Ground state of 19 particles with the logarithmic repulsion −ln r on a cone

19 identical classical particles lie on the cone z = 0.5ρ, ρ ≤ 1 (ρ is the distance from the z axis). Each of the 171 pairs adds v = −ln r, with r the straight-line distance. Enclose the lowest energy E₀ over all configurations.

Bounds, including the cost of any other n, are rounded outwards (lower ones down, upper ones up). Gaps come from the printed bounds.

The tangent in r² at r = 1.45 gives v ≥ 0.12843 − 0.23782r² (rounded outwards). All points lie in a ball of squared radius 1, so Σ_pairs r² ≤ 361, and E₀ ≥ −63.9. A regular 19-gon at ρ = 1 has the distances 0.329, 0.649, 0.952, 1.228, 1.471, 1.674, 1.832, 1.939, 1.993. Unrounded, they give v = 1.111123, 0.4317081, 0.04930077, −0.2057332, −0.3862468, −0.5154149, −0.6051608, −0.6620695, −0.6897258, so E₀ ≤ −27.9721.

The best of 600 numerical descents (point group C18v), with its particles grouped by place on the meridian, and with distances and energies from the unrounded positions:
particles | ρ | z | azimuths φ (°) | nearest r | Σv within
1 | 0 | 0 | – | 1.118 | 0
18 | 1 | 0.5 | 0 20 40 60 80 100 120 140 160 180 200 220 240 260 280 300 320 340 | 0.347 | −26.0133
Pairs between rows add −2.0083. The total, verified and rounded up, gives E₀ ≤ −28.0216.

Let K(x, x′) = Σ_m K_m(s, s′) cos m(φ − φ′), s being the place on the meridian. If each K_m is a positive semidefinite form in a few functions of s, then Σ_ij K, with i = j included, is a sum of squares. Subtracting it and sharing the one-body terms among the pairs gives E₀ ≥ 171 min [v − 2K(x, x′) + W(x) + W(x′)] with W = −K(x, x)/18. With functions adapted to the trial configuration above, a semidefinite program picks K at sampled positions, and the minimum is then bounded rigorously on small cells that cover all positions. Its dual, the relaxed optimum, is a pair distribution that no configuration need have. The table gives its (uncertified) particle count and mean z in zones cut midway between the rows above, omitting zones with under 0.01 and merging neighbours whose means nearly coincide. Gaps are relative to 19a|v′(a)| = 19.0, with a = 0.347 the median nearest distance.
functions for m = 0, 1, … | relaxed optimum | lower bound | gap | seconds
3 2 1 1 | 19 at 0.5 | −39.5 | 60% | 6.3
4 3 2 1 1 1 1 | 19 at 0.5 | −31.16 | 17% | 6.7
6 4 3 3 2 2 2 1 1 1 1 | 19 at 0.5 | −28.568 | 2.9% | 7.3
8 6 5 5 4 4 3 3 2 2 2 1 1 1 1 1 | 1 at ≈0, 18 at 0.5 | −28.0363 | 0.077% | 7.3
10 8 8 7 6 6 5 5 5 4 4 3 3 2 2 2 2 1 1 1 1 1 | 1 at ≈0, 18 at 0.5 | −28.0270 | 0.028% | 12

A harmonic costs nothing on a thin ring where its own sum vanishes. On the trial's largest row, the unrounded angles give Σ_ij cos m(φ − φ′) = 0 for m = 1 to 14. Most of the best kernel's gap of 0.0054 is lost in passing from sampled positions to whole cells.

The number n of particles with z < 0.25 is 1 in the trial and 1 in the best kernel's relaxed optimum. Once n is fixed, pairs with two, one or no particles there can have separate minima. For n = 1 a new kernel gives 18 × (−0.1603524) + 153 × (−0.1643147) ≥ −28.0265. One more kernel is made for n = 0 and one for n = 2 to 19 together (32 s in all), and each n takes the best bound from any kernel, the earlier ones included:
n | E, at least
0 | −27.9771
1 | −28.0265
2 | −26.2073
3 | −24.2382
4 to 19 | −22.2103
Every ground state thus has n = 1, and any other n costs at least 0.044 more. In all, −28.0265 ≤ E₀ ≤ −28.0216, a gap of 0.026% against the tangent's 189%.